Two bosons and an impurity in a one-dimensional trap

Two identical bosons A of mass 1 and an atom B of mass 3 move on a continuous line, each in a harmonic trap with ħ = ω = 1. Pairs repel by gδ(x − x′), with g(AA) = 1 and g(AB) = 0.5. E is the lowest level of even parity of the internal motion, without the centre of mass's ½.

Bounds are rounded outwards (lower ones down, upper ones up). Gaps come from the printed numbers.

In mass-scaled coordinates this is a plane oscillator, where a pair of reduced mass μ makes a δ line of strength γ = g√μ: 1√(1/2) = 0.70711 for AA and 0.5√(3/4) = 0.43301 for AB. Each ordering fills a wedge of angle φ, with cos²φ = (1/2) × (3/4)/1² = 3/8 (52.24°) for AAB and cos²φ = (3/4) × (3/4)/3² = 1/16 (75.52°) for ABA. Free levels are 1, 3, 3, 5, 5, 5, 7, 7, …, and hard cores on all three pairs give 1 + 180°/75.52° in ABA, so 1 ≤ E ≤ 3.384.

In the free state with (0, 0) quanta along and across AA, √π V = 0.70711 + 2 × 0.43301 ≈ 1.573, so first order estimates 1 + 1.573/√π = 1.887.

Weinstein weakens each line by letting it act on only n Hermite modes. With G their free resolvent, each negative eigenvalue of 1/γ + G(ε) is a level lifted above ε. Take ε = 1.66 and the mode exp(−x²/2), which leaves 1.16 for the motion across. On one line G = Γ(−0.33)/2Γ(0.17) = −0.3747. Between lines √π G = Σⱼ C(2j, j) 4⁻ʲ cos²ʲφ/(2j + 1 − ε):
AA and AB: −1/0.66 + (3/16)/1.34 + (27/512)/3.34 + (135/8192)/5.34 + 0.00541/7.34 + …, so the whole series gives G = −0.7647
AB and the other AB: −1/0.66 + (1/32)/1.34 + (3/2048)/3.34 + 7.63×10⁻⁵/5.34 + 4.17×10⁻⁶/7.34 + …, so G = −0.8414.
On AA and the normalized sum of the AB modes (whose coupling to AA gains √2), 1/γ + G = [[1.4142 − 0.3747, −1.0814], [−1.0814, 2.3094 − 0.3747 − 0.8414]], with eigenvalues −0.015 and 2.15. Of one free level under 1.66, none can stay, so E ≥ 1.66. At 1.71, [[1.110, −0.992], [−0.992, 1.224]] lifts zero of one, too few.

Rayleigh–Ritz with polynomials in each wedge's polar coordinates gives upper bounds. Gaps are relative to the shift from 1, about 0.691.
n | trial functions | lower | upper | gap | time
1 | 6 | 1.663 | 1.693 | 4.3% | 70 ms
2 | 15 | 1.6867 | 1.6915 | 0.69% | 70 ms
4 | 45 | 1.6902 | 1.6914 | 0.17% | 70 ms
8 | 91 | 1.69105 | 1.69138 | 0.048% | 0.11 s
16 | 191 | 1.69127 | 1.69138 | 0.016% | 0.23 s
32 | 305 | 1.691342 | 1.691378 | 0.0052% | 0.52 s
So 1.691342 ≤ E ≤ 1.691378. Eight modes give 1.412 without AA (whose trial ⟨V⟩ is 0.204) and 1.306 without AB (whose trial ⟨V⟩ is 0.327).

The same methods enclose the other low levels of this symmetry.
level | free | bounds (lower at n = 8) | all cores hard
second | 3 | [3.251533, 3.251549] | 1 + 180°/52.24° ≈ 4.446 in AAB
third | 3 | [3.57237, 3.57294] | 3 + 180°/75.52° ≈ 5.383 in ABA
fourth | 5 | [5.211289, 5.211317] | 3 + 180°/52.24° ≈ 6.446 in AAB
fifth | 5 | [5.420429, 5.420436] | 5 + 180°/75.52° ≈ 7.383 in ABA
sixth | 5 | [5.50418, 5.50495] | 1 + 360°/52.24° ≈ 7.891 in AAB

Scaling all couplings:
g(AA), g(AB) | lower at n = 16 | upper
0.1, 0.05 | 1.0864199 | 1.0864203
0.5, 0.25 | 1.389803 | 1.389827
2, 1 | 2.11678 | 2.11708
10, 5 | 3.04152 | 3.04174